Gap of a frustration-free condensate with 2 modes

N bosons with annihilators a, b have the Hamiltonian H/N, where H = 2B₁†B₁ + 2B₂†B₂ + B₃†B₃ and
B₁ = a² − ab
B₂ = a² − b²
B₃ = ab − b²
Bound the least nonzero level Δ as N → ∞.

All bounds are rounded outwards (lower ones down, upper ones up). The percentage width comes from the printed bounds.

H is a sum of positive terms hᵢⱼ, one for each pair of particles. On monomials in the creation operators it acts by differentiation, and is an integer matrix. Two particles: H = [[8,−2,−4], [−4,3,−2], [−4,−1,6]] on a²,ab,b². So a pair term has norm at most 11.373.

Upper bounds. A condensate φ on which every B vanishes has zero energy. Move one boson to an eigenvector of the weighted sum of ∇B∇Bᵀ/|φ|². That state is an eigenstate of H/N up to an error of order 1/√N, so each nonzero eigenvalue x is at least Δ. For example, by amplitudes a:b,
1:1 has [[11,−11], [−11,11]]/2, x(x − 11) = 0, so Δ ≤ 11.

Lower bounds. H² sums products of pair terms that coincide (≥ 0), share one particle (T) or are disjoint (R ≥ 0). If T + tR ≥ κH for n particles and some fixed t, averaging over the n-subsets of N particles gives T + tR(n − 3)/(N − 3) ≥ κH(N − 2)/(n − 2). For large N the left side is at most H², so Δ ≥ κ/(n − 2). For n = 3, κ is the least generalized eigenvalue away from the zero mode. On the class of connected states on which H acts:
a³,a²b,ab²,b³: H = [[24,−4,−4,0], [−12,14,−6,−12], [−12,−6,12,−6], [0,−4,−2,18]], T = [[408,−92,−68,72], [−276,202,−46,−192], [−204,−46,148,−102], [72,−64,−34,222]], 7κ³ − 286κ² + 3743κ − 15872 = 0, κ = 10.47
So Δ ≥ 10.4.
For n = 4, t = 1, κ is the least generalized eigenvalue away from the zero mode. On the class of connected states on which H acts:
a⁴,a³b,a²b²,ab³,b⁴: H = [[48,−6,−4,0,0], [−24,33,−10,−12,0], [−24,−15,26,−12,−24], [0,−12,−8,27,−12], [0,0,−4,−3,36]], T + R = [[2016,−372,−184,120,96], [−1488,1206,−324,−444,384], [−1104,−486,896,−324,−1032], [480,−444,−216,786,−552], [96,96,−172,−138,1104]], κ = 21.59
So Δ ≥ 10.7.

Lower bounds on Δ as n grows. Knabe's version uses only the n-particle gap ε and the pair term's norm, and the other columns are κ/(n − 2):
n | largest matrix | gap ε of H ≥ | Knabe (ε − 11.373)/(n − 2) | t = 0 | t = 1 | t = 100 | seconds
3 | 4 | 16.84 | 5.467 | 10.47 | 10.47 | 10.47 | 0.01
4 | 5 | 32.58 | 10.6035 | 10.55 | 10.79 | 10.9963 | 0.02
5 | 6 | 43.7 | 10.7 | 10.56 | 10.86 | 10.9981 | 0.02
7 | 8 | 65.75 | 10.8754 | 10.56 | 10.923 | 10.9990 | 0.02
10 | 11 | 98.78 | 10.9 | 10.56 | 10.953 | 10.9994 | 0.02
15 | 16 | 153.7 | 10.9 | 10.56 | 10.971 | 10.9996 | 0.02
25 | 26 | 263.8 | 10.9 | 10.56 | 10.984 | 10.9998 | 0.02

So 10.9998 ≤ Δ ≤ 11, a width of 0.0018% of the upper bound. A worst state (uncertified) at n = 25, t = 100 has mean composition 50:50%, against 50:50% for the best condensate above.